Casimir inequalities for the spin-(3/2, ½, ½, 3/2) Heisenberg chain of linear tetramers

Each cell n ∈ ℤ has spins aₙ, bₙ, cₙ and dₙ of lengths 3/2, ½, ½ and 3/2 (ħ = 1), and

H = Σₙ [4 (aₙ·bₙ + cₙ·dₙ) + 6 bₙ·cₙ + 3 dₙ·aₙ₊₁].

Bound the ground-state energy per cell, e, in exact rationals by adding angular momenta.

Bounds and percentage ranges are rounded outwards (lower ends down, upper ends up). The gap and percentages come from the printed bounds.

Averaged over n, let x = ⟨aₙ·bₙ + cₙ·dₙ⟩/2, y = ⟨bₙ·cₙ⟩ and z = ⟨dₙ·aₙ₊₁⟩, so that e = 8x + 6y + 3z. A block here is two groups of spins, with one coupling inside each and one between them. The pairs in a group of total length A add up to [A(A + 1) − Σs(s + 1)]/2, and groups of lengths A ≥ B have a scalar product in [−B(A + 1), AB]. A block's lowest level, averaged over its images under the lattice's symmetries, is a linear inequality on the means, and a linear program combines these.

Single bonds give x ≥ −5/4, y ≥ −3/4 and z ≥ −15/4, so e ≥ −10 − 9/2 − 45/4 = −103/4 = −25.75.

Blocks of three spins:
- b₁·(a₁ + c₁) ≥ −½×(2 + 1), so x + y ≥ −3/2 (the last optimum had −2).
- d₁·(c₁ + a₂) ≥ −3/2×(2 + 1), so x + z ≥ −9/2 (was −5).
Then e = 5(x + y) + 3(x + z) + y ≥ −15/2 − 27/2 − 3/4 = −87/4 = −21.75. An optimal point is x = −3/4, y = −3/4, z = −15/4. Such blocks of four, five or six gain nothing in x, y and z alone.

All two-group blocks of up to six among seven consecutive spins (ordered a₁, b₁, c₁, d₁, a₂, …), with 15 unknowns, stay at −87/4.

From above, take products of blocks in which two groups at full length are coupled to their least total spin. The projection theorem gives the moments, and a bond between blocks has their product. Periods of 1 and 2 cells were searched.
- Single spins, repeated every cell: point a₁, c₁ up and b₁, d₁ down. Then x = −3/4, y = −1/4 and z = −9/4, so e ≤ −57/4 = −14.25.
- Pairs, repeated every cell: couple b₁ with c₁ to a singlet, so that ⟨b₁·c₁⟩ = −3/4; couple d₁ with a₂ to a singlet, so that ⟨d₁·a₂⟩ = −15/4. Then x = 0, y = −3/4 and z = −15/4, so e ≤ −63/4 = −15.75.
- Up to five spins, repeated every cell: couple c₁ + a₂ (spin 2) with d₁ + b₂ (spin 2) to a singlet, so that, for example, ⟨c₁·b₂⟩ = −3/8, ⟨d₁·a₂⟩ = −27/8 and ⟨c₁·d₁⟩ = −9/8. Then x = −9/8, y = 0 and z = −27/8, so e ≤ −153/8 = −19.125.

Numerically, weighted clusters of 9 spins certify e ≥ −20.337 (0.2 s for the best cluster tried), and a matrix-product state of bond dimension 32 certifies e ≤ −20.240 (0.9 s). The gap between the rational bounds −87/4 and −153/8 is 2.63, about 13% of |e| ≈ 20.240. By the numerical bounds, the rational lower bound's own error is 53 to 58% of that gap.

The matrix-product state has x = −1.12309, y = −0.26170 and z = −3.22867 (uncertified). Its excess over −87/4 is the sum of each inequality's slack times its multiplier:

inequality | slack | multiplier | product
x + y ≥ −3/2 | 0.11521 | 5 | 0.5761
x + z ≥ −9/2 | 0.14824 | 3 | 0.4447
y ≥ −3/4 | 0.48830 | 1 | 0.4883

These products, from the rounded means, add up to 1.5091.

With coupling J on the z bonds, e = 8x + 6y + Jz. The inequalities above give:

J | optimal x, y, z | e ≥
0 to 2 | −5/4, −1/4, −13/4 | −23/2 − (13/4)J
2 to 24 | −3/4, −3/4, −15/4 | −21/2 − (15/4)J